Temple's inequality by Wick ordering in two dimensions

(a) A particle in two dimensions has H = −∇² + V with V = x⁴/4 − x³y/10 + x²y²/4 + y⁴/5 + x² (ħ²/2m = 1). E₀ is its lowest energy. Enclose E₀ from the mean and variance of H in a Gaussian.
(b) As in (a), with V = x⁴/2 − x³y/10 + x²y²/4 + y⁴/5 + x².
(c) As in (a), with V = x⁴ − x³y/10 + x²y²/4 + y⁴/5 + x².

Bounds are rounded outwards (lower ones down, upper ones up), and energy variances are rounded up. Gaps and percentages come from the rounded numbers as printed.

(a) The ground state is unchanged by every reversal of coordinates that keeps V; let E₁ be the next such level. With V₀ = x² + y²,
  V − V₀ = (1/4)(x² − xy/5)² + (1/5)(y² − 5/2)² + 6x²y²/25 − 5/4
V₀'s first such excited state is the one that grows as x² times its Gaussian, at 1 + 1 + 2 + 2 = 6, so E₁ ≥ 6 − 5/4 = 19/4 = ρ. If E₁ ≥ ρ, then (H − E₀)(H − ρ) ≥ 0, so a state of mean energy η < ρ and variance σ² gives Temple's bounds η − σ²/(ρ − η) ≤ E₀ ≤ η.

If a Gaussian φ² gives x the variance α, the Wick powers :x²: = x² − α, :x³: = x³ − 3αx and :x⁴: = x⁴ − 6αx² + 3α² are orthogonal, with ⟨(:xⁿ:)²⟩ = n!αⁿ. Mixed powers are their products. In them, the constant term of Hφ/φ is η and the rest gives σ².

Take φ = e^(−x²/2 − y²/2), with variances (1/2, 1/2). Then
  Hφ/φ = x⁴/4 − x³y/10 + x²y²/4 + y⁴/5 − y² + 2
    = (1/4):x⁴: − (1/10):x³y: + (1/4):x²y²: + (1/5):y⁴: + (7/8):x²: − (3/20):xy: − (11/40):y²: + 19/10
  σ² = (1/4)²(3/2) + (1/10)²(3/8) + (1/4)²(1/4) + (1/5)²(3/2) + (7/8)²(1/2) + (3/20)²(1/4) + (11/40)²(1/2) ≤ 0.6
with 64% of that from :x²:. So η = 19/10 and E₀ ≥ 19/10 − 0.6/(19/4 − 19/10) = 321/190 > 1.689.

Take φ = e^(−2x²/3 − y²/2), with variances (3/8, 1/2). Then
  Hφ/φ = x⁴/4 − x³y/10 + x²y²/4 + y⁴/5 − 7x²/9 − y² + 7/3
    = (1/4):x⁴: − (1/10):x³y: + (1/4):x²y²: + (1/5):y⁴: − (13/144):x²: − (9/80):xy: − (49/160):y²: + 7081/3840
  σ² = (1/4)²(243/512) + (1/10)²(81/512) + (1/4)²(9/64) + (1/5)²(3/2) + (13/144)²(9/32) + (9/80)²(3/16) + (49/160)²(1/2) ≤ 0.152
with 39% of that from :y⁴:. So η = 7081/3840 and E₀ ≥ 7081/3840 − 0.152/(19/4 − 7081/3840) > 1.791.

So 1.791 ≤ E₀ ≤ 1.845, a gap of 3.0% of the zero-point energy. Numerically (uncertified) E₀ ≈ 1.8193. On the same scale the lower bounds 1.689 and 1.791 miss it by 7.2% and 1.6%, and the upper bounds 1.900 and 1.845 by 4.4% and 1.4%.

(b) With V₀ = x² + y²,
  V − V₀ = (1/2)(x² − xy/10 − y²/4)² + (27/160)(−2xy/27 + y² − 80/27)² + (667/1350)(xy − 50/667)² − 990/667
V₀'s first such excited state is the one that grows as x² times its Gaussian, at 1 + 1 + 2 + 2 = 6, so E₁ ≥ 6 − 990/667 > 9/2 = ρ.

Take φ = e^(−x² − y²/2), with variances (1/4, 1/2). Then
  Hφ/φ = x⁴/2 − x³y/10 + x²y²/4 + y⁴/5 − 3x² − y² + 3
    = (1/2):x⁴: − (1/10):x³y: + (1/4):x²y²: + (1/5):y⁴: − (17/8):x²: − (3/40):xy: − (27/80):y²: + 81/40
  σ² = (1/2)²(3/32) + (1/10)²(3/64) + (1/4)²(1/16) + (1/5)²(3/2) + (17/8)²(1/8) + (3/40)²(1/8) + (27/80)²(1/2) ≤ 0.71
with 80% of that from :x²:. So η = 81/40 and E₀ ≥ 81/40 − 0.71/(9/2 − 81/40) = 6883/3960 > 1.738.

Take φ = e^(−3x²/4 − y²/2), with variances (1/3, 1/2). Then
  Hφ/φ = x⁴/2 − x³y/10 + x²y²/4 + y⁴/5 − 5x²/4 − y² + 5/2
    = (1/2):x⁴: − (1/10):x³y: + (1/4):x²y²: + (1/5):y⁴: − (1/8):x²: − (1/10):xy: − (19/60):y²: + 233/120
  σ² = (1/2)²(8/27) + (1/10)²(1/9) + (1/4)²(1/9) + (1/5)²(3/2) + (1/8)²(2/9) + (1/10)²(1/6) + (19/60)²(1/2) ≤ 0.198
with 37% of that from :x⁴:. So η = 233/120 and E₀ ≥ 233/120 − 0.198/(9/2 − 233/120) > 1.864.

So 1.864 ≤ E₀ ≤ 1.942, a gap of 4.1% of the zero-point energy. Numerically (uncertified) E₀ ≈ 1.9136. On the same scale the lower bounds 1.738 and 1.864 miss it by 9.2% and 2.6%, and the upper bounds 2.025 and 1.942 by 5.8% and 1.5%.

(c) With V₀ = 9x²/4 + y²,
  V − V₀ = (x² − xy/20 + y²/40 − 5/8)² + (319/1600)(2xy/319 + y² − 775/319)² + (63/319)(xy − 1/7)² − 11/7
V₀'s first such excited state is the one that grows as y² times its Gaussian, at 3/2 + 1 + 2 + 2 = 13/2, so E₁ ≥ 13/2 − 11/7 > 49/10 = ρ.

Take φ = e^(−x² − y²/2), with variances (1/4, 1/2). Then
  Hφ/φ = x⁴ − x³y/10 + x²y²/4 + y⁴/5 − 3x² − y² + 3
    = :x⁴: − (1/10):x³y: + (1/4):x²y²: + (1/5):y⁴: − (11/8):x²: − (3/40):xy: − (27/80):y²: + 339/160
  σ² = (3/32) + (1/10)²(3/64) + (1/4)²(1/16) + (1/5)²(3/2) + (11/8)²(1/8) + (3/40)²(1/8) + (27/80)²(1/2) ≤ 0.453
with 52% of that from :x²:. So η = 339/160 and E₀ ≥ 339/160 − 0.453/(49/10 − 339/160) > 1.955.

Take φ = e^(−5x²/6 − y²/2), with variances (3/10, 1/2). Then
  Hφ/φ = x⁴ − x³y/10 + x²y²/4 + y⁴/5 − 16x²/9 − y² + 8/3
    = :x⁴: − (1/10):x³y: + (1/4):x²y²: + (1/5):y⁴: + (53/360):x²: − (9/100):xy: − (13/40):y²: + 2509/1200
  σ² = (243/1250) + (1/10)²(81/1000) + (1/4)²(9/100) + (1/5)²(3/2) + (53/360)²(9/50) + (9/100)²(3/20) + (13/40)²(1/2) ≤ 0.319
with 61% of that from :x⁴:. So η = 2509/1200 and E₀ ≥ 2509/1200 − 0.319/(49/10 − 2509/1200) > 1.977.

So 1.977 ≤ E₀ ≤ 2.091, a gap of 5.5% of the zero-point energy. Numerically (uncertified) E₀ ≈ 2.0575. On the same scale the lower bounds 1.955 and 1.977 miss it by 5.0% and 3.9%, and the upper bounds 2.119 and 2.091 by 3.0% and 1.6%.